Bounds on ground-state correlations in the attractive Hubbard model on a two-dimensional net with 10-rings and four sites per cell at n = 1

Spin-½ electrons move on an infinite two-dimensional lattice with sites A, B, C and D in each cell. Each cell's bonds, with the far end's cell offset in brackets, are of three types:
  α: A–C, C–D
  β: B–D, B–A(1,1)
  γ: B–B(1,0)
Coordination numbers are 2 for A, C and D, and 4 for B.

  H = −Σ_bonds t T_ij + Σ_sites (U/2) q_i²,

with T_ij = Σ_σ (c†_iσ c_jσ + h.c.) and q_i = n_i − 1. Here t = 1 and U = −4. There is n = 1 electron per site, and e is the ground-state energy per site. What can be proved about ⟨q(A00)²⟩ and ⟨T(B00,B10)⟩ and about other local means, in any ground state averaged over the translations and point symmetries of H? Sites are named by position, so B10 is site B of cell (1,0).

Bounds and proved ranges are rounded outwards (lower ends down, upper ends up). Percentages and ratios come from the printed numbers.

Averaging also over spin rotations and the particle–hole symmetry changes none of the means bounded here. The state's expectation values (moments) have the given density, and obey four more kinds of constraint. Minimizing and maximizing a mean over all symmetric moments that do so is a semidefinite program, whose dual certifies the range.

Positivity: ⟨O†O⟩ ≥ 0 for every O on one bond, and for all linear combinations of the following. Operators are taken from windows: those of radius 0 to 3, counted in bonds, around the sites A00 C00 hold 2, 4, 8 and 18 sites. The largest supplies c_i; b_i. That of radius 2 supplies S_i; {n_i, n_i²}; c_i c_i; c†_i c_j; c_i c_j; q_i c_j; S_i c_j; c†_i c_j c_j; S_i S_j. Here a pair i, j is a bond; b_iσ = (2n_i,−σ − 1)c_iσ; S is the spin. Adjoints and all spin components are included. These involve 713 moments and give e ≥ −2.730.

Energy: a ground state lies below every trial state. Uncorrelated sites, filled at random so as to minimize just the on-site terms, have energy −2. A BCS state (on-site pair amplitudes up to 0.39) gives e ≤ −2.562. Separate strips holding 14/15 of the bonds, in matrix-product states of bond dimension 120, give e ≤ −2.620. So the moments' energy is held below −2.620.

Stationarity: ⟨[H, O]⟩ = 0 for every number-conserving O. A search among O of low degree gave 32 independent equations with no new moments, raising the bound to −2.727. Of five simple examples, the three most violated without stationarity follow. We write P_ij = c†_i↑ c†_i↓ c_j↓ c_j↑ + h.c., X_ij = Σ_σ (c†_iσ c_jσ + h.c.)(n_i,−σ − ½), Y_ij = Σ_σ (c†_iσ c_jσ + h.c.)(n_i,−σ − n_j,−σ)², S_ij = ½ c†_i σ c_j + h.c. (σ being the Pauli matrices) and R_kij = c†_k↑ c†_k↓ (c_i↓ c_j↑ + c_j↓ c_i↑) + h.c.
O = Σ_σ (n_i,−σ − ½) c†_iσ c_jσ − h.c., with i = A11, j = C11, gives after merging equivalent terms
  −1 + 2⟨q(A11)²⟩ − ⟨q(A11) q(C11)⟩ + 4⟨S(A11)·S(C11)⟩ + 2⟨P(A11,C11)⟩ − 2⟨Y(A11,C11)⟩ + ⟨X(A11,D11)⟩ − 0.5⟨q(A11) T(B00,C11)⟩ + 2⟨S(A11)·S(B00,C11)⟩ + ⟨R(A11,B00,C11)⟩ = 0.
Without stationarity, the moments found at the lowest and highest ⟨q(A00)²⟩ make it −1.15 and 1.54.
O = Σ_σ (n_i,−σ − ½) c†_iσ c_jσ − h.c., with i = C11, j = A11, gives after merging equivalent terms
  −1 + 2⟨q(C11)²⟩ − ⟨q(A11) q(C11)⟩ + 4⟨S(A11)·S(C11)⟩ + 2⟨P(A11,C11)⟩ − 2⟨Y(A11,C11)⟩ + ⟨X(C11,B00)⟩ − 0.5⟨q(C11) T(A11,D11)⟩ + 2⟨S(C11)·S(A11,D11)⟩ + ⟨R(C11,A11,D11)⟩ = 0.
Without stationarity, the moments found at the lowest and highest ⟨q(A00)²⟩ make it −0.58 and 1.33.
O = Σ_σ (n_i,−σ − ½) c†_iσ c_jσ − h.c., with i = D00, j = B00, gives after merging equivalent terms
  −1 + 2⟨q(D00)²⟩ − ⟨q(B00) q(D00)⟩ + 4⟨S(B00)·S(D00)⟩ + 2⟨P(B00,D00)⟩ − 2⟨Y(B00,D00)⟩ + 2⟨X(D00,B10)⟩ + ⟨X(D00,A11)⟩ − 0.5⟨q(D00) T(B00,C00)⟩ + 2⟨S(D00)·S(B00,C00)⟩ + ⟨R(D00,B00,C00)⟩ = 0.
Without stationarity, the moments found at the lowest and highest ⟨q(A00)²⟩ make it −1.04 and 1.20.

Stability: the state is a ground state of H − μN for some chemical potential μ, so ⟨O†[H − μN, O]⟩ ≥ 0. This is imposed for linear combinations of one-site operators from the window of radius 2. Particle–hole symmetry allows μ = 0, so they may add or remove particles. For Hermitian O it is the sum rule ⟨[O, [H, O]]⟩ ≥ 0:
  O = q(A11) gives ⟨T(A11,C11)⟩ + ⟨T(B00,A11)⟩ ≥ 0.

The table has the proved ranges as constraints are added, and then as some are weakened again.
constraints | ⟨q(A00)²⟩ | ⟨T(B00,B10)⟩ | seconds
single bonds and energy | 0.221 to 0.993 | −1.984 to 2.000 | <0.1
positivity and energy | 0.614 to 0.933 | −0.013 to 1.234 | 2
+ stationarity | 0.667 to 0.872 | 0.083 to 1.156 | 2
+ stability | 0.673 to 0.872 | 0.083 to 1.156 | 3
all four, with the mean-field ceiling −2.562 | 0.646 to 0.893 | −0.053 to 1.206 | 2
no energy ceiling | 0.643 to 1.000 | −0.181 to 1.230 | 3
no energy ceiling and no stability | 0.000 to 1.000 | −1.264 to 1.263 | 2
For ⟨q(A00)²⟩, stationarity narrows the range by 36%, and stability then narrows it by 2.9%. With no ceiling it is 1.8 times as wide, and there stability cuts 64% of the range. For ⟨T(B00,B10)⟩, stationarity narrows the range by 14%. With no ceiling it is 1.3 times as wide, and there stability cuts 44% of the range.

With all constraints, the proved ranges are these, beside uncertified values.
mean | bonds apart | proved range | best trial state | mean field
⟨q(A00)²⟩ | 0 | 0.673 to 0.872 | 0.808 | 0.804
⟨q(C00)²⟩ | 0 | 0.660 to 0.871 | 0.798 | 0.791
⟨q(B00)²⟩ | 0 | 0.547 to 0.824 | 0.748 | 0.694
⟨T(B00,B10)⟩ | 1 | 0.083 to 1.156 | 0.485 | 0.704
⟨T(A00,C00)⟩ | 1 | 0.674 to 1.206 | 0.983 | 0.888
⟨T(B00,D00)⟩ | 1 | 0.412 to 1.170 | 0.853 | 0.792
⟨S(B00)·S(D00)⟩ | 1 | −0.110 to −0.007 | −0.052 | −0.059
⟨S(A00)·S(C00)⟩ | 1 | −0.108 to −0.040 | −0.065 | −0.074
⟨S(B00)·S(B10)⟩ | 1 | −0.144 to 0.038 | −0.027 | −0.047
⟨S(B00)·S(B20)⟩ | 2 | −0.263 to 0.250 | −0.001 | −0.001
⟨S(A00)·S(D00)⟩ | 2 | −0.092 to 0.075 | −0.009 | −0.004
⟨q(B00) q(D00)⟩ | 1 | −0.682 to 0.342 | −0.394 | −0.078
⟨q(B00) q(B10)⟩ | 1 | −0.720 to 0.612 | −0.130 | −0.062
⟨q(A00) q(C00)⟩ | 1 | −0.757 to 0.183 | −0.488 | −0.099
⟨P(A00,C00)⟩ | 1 | −0.131 to 0.590 | 0.419 | 0.396
⟨P(B00,B10)⟩ | 1 | −0.463 to 0.550 | 0.123 | 0.256

The sign of the spin correlation is antiferromagnetic for ⟨S(B00)·S(D00)⟩ and ⟨S(A00)·S(C00)⟩, and left open for ⟨S(B00)·S(B10)⟩, ⟨S(B00)·S(B20)⟩ and ⟨S(A00)·S(D00)⟩. The ranges exclude none of the mean-field values. The energy itself is known to 17% of the 0.620 gained over the uncorrelated sites: −2.727 ≤ e ≤ −2.620.